Squares of differential operators for a position-dependent mass

(a) On the line, with p = −i d/dx, let H = (1/2)px²p + p² + 3x⁴ + (1/2)x². Enclose E₀, the infimum of ⟨H⟩.
(b) As in (a), with H = (1/2)px²p + p² + 3x⁴ + 3x².
(c) As in (a), with H = (1/2)px²p + p² + 3x⁴ + 4x².

Bounds are rounded outwards (lower ones down, upper ones up). Gaps and percentages come from the rounded numbers as printed.

(a) H is real, so take ψ real. Products are reduced by parts: ∫fψψ′ = −½∫f′ψ².

The squares
  3‖x²ψ − (7/18)ψ‖² = ⟨3x⁴ − (7/3)x² + 49/108⟩
  (1/2)‖xψ′‖² = ⟨(1/2)px²p⟩
  ‖ψ′ + (5/3)xψ‖² = ⟨p² + (25/9)x² − 5/3⟩
  (1/18)‖xψ‖² = ⟨(1/18)x²⟩
add up to ⟨H − 131/108⟩, so E₀ ≥ 131/108 > 1.212.

Mixing xψ′ into the squares does better:
  3‖x²ψ + (2/5)xψ′‖² = ⟨(12/25)px²p + 3x⁴ − (18/5)x²⟩
  (1/50)‖xψ′‖² = ⟨(1/50)px²p⟩
  ‖ψ′ + 2xψ‖² = ⟨p² + 4x² − 2⟩
  (1/10)‖xψ‖² = ⟨(1/10)x²⟩
These add up to ⟨H − 2⟩, so E₀ ≥ 2.

The state e^(−x²) has ⟨px²p⟩ = 3/4, ⟨p²⟩ = 1, ⟨x⁴⟩ = 3/16 and ⟨x²⟩ = 1/4, so E₀ ≤ 3/8 + 1 + 9/16 + 1/8 = 33/16 < 2.063.

So 2.000 ≤ E₀ ≤ 2.063, a gap of 3.5% of the height above the least value of H's Weyl symbol (1.80). Numerically (uncertified) E₀ ≈ 2.0519. On the same scale the lower bounds 1.212 and 2.000 miss it by 47% and 2.9%, and the upper by 0.62%.

(b) The squares
  3‖x²ψ − (1/6)ψ‖² = ⟨3x⁴ − x² + 1/12⟩
  (1/2)‖xψ′‖² = ⟨(1/2)px²p⟩
  ‖ψ′ + 2xψ‖² = ⟨p² + 4x² − 2⟩
add up to ⟨H − 23/12⟩, so E₀ ≥ 23/12 > 1.9166.

Mixing xψ′ into the squares does better:
  3‖x²ψ + (2/5)xψ′ + (1/100)ψ‖² = ⟨(12/25)px²p + 3x⁴ − (177/50)x² − 117/10000⟩
  (1/50)‖xψ′‖² = ⟨(1/50)px²p⟩
  ‖ψ′ + (51/20)xψ‖² = ⟨p² + (2601/400)x² − 51/20⟩
  (3/80)‖xψ‖² = ⟨(3/80)x²⟩
These add up to ⟨H − 25617/10000⟩, so E₀ ≥ 25617/10000 = 2.5617.

The state e^(−5x²/4) has ⟨px²p⟩ = 3/4, ⟨p²⟩ = 5/4, ⟨x⁴⟩ = 3/25 and ⟨x²⟩ = 1/5, so E₀ ≤ 3/8 + 5/4 + 9/25 + 3/5 = 517/200 = 2.585.

So 2.5617 ≤ E₀ ≤ 2.5850, a gap of 1.0% of the height above the least value of H's Weyl symbol (2.33). Numerically (uncertified) E₀ ≈ 2.58417. On the same scale the lower bounds 1.9166 and 2.5617 miss it by 29% and 0.96%, and the upper by 0.036%.

(c) The squares
  3‖x²ψ − (5/18)ψ‖² = ⟨3x⁴ − (5/3)x² + 25/108⟩
  (1/2)‖xψ′‖² = ⟨(1/2)px²p⟩
  ‖ψ′ + (7/3)xψ‖² = ⟨p² + (49/9)x² − 7/3⟩
  (2/9)‖xψ‖² = ⟨(2/9)x²⟩
add up to ⟨H − 227/108⟩, so E₀ ≥ 227/108 > 2.101.

Mixing xψ′ into the squares does better:
  3‖x²ψ + (7/18)xψ′ + (1/45)ψ‖² = ⟨(49/108)px²p + 3x⁴ − (101/30)x² − 11/450⟩
  (5/108)‖xψ′ + (4/25)ψ‖² = ⟨(5/108)px²p − 7/1125⟩
  ‖ψ′ + (8/3)xψ‖² = ⟨p² + (64/9)x² − 8/3⟩
  (23/90)‖xψ‖² = ⟨(23/90)x²⟩
These add up to ⟨H − 2023/750⟩, so E₀ ≥ 2023/750 > 2.697.

The state e^(−3x²/2) has ⟨px²p⟩ = 3/4, ⟨p²⟩ = 3/2, ⟨x⁴⟩ = 1/12 and ⟨x²⟩ = 1/6, so E₀ ≤ 3/8 + 3/2 + 1/4 + 2/3 = 67/24 < 2.792.

So 2.697 ≤ E₀ ≤ 2.792, a gap of 3.8% of the height above the least value of H's Weyl symbol (2.52). Numerically (uncertified) E₀ ≈ 2.7740. On the same scale the lower bounds 2.101 and 2.697 miss it by 27% and 3.1%, and the upper by 0.71%.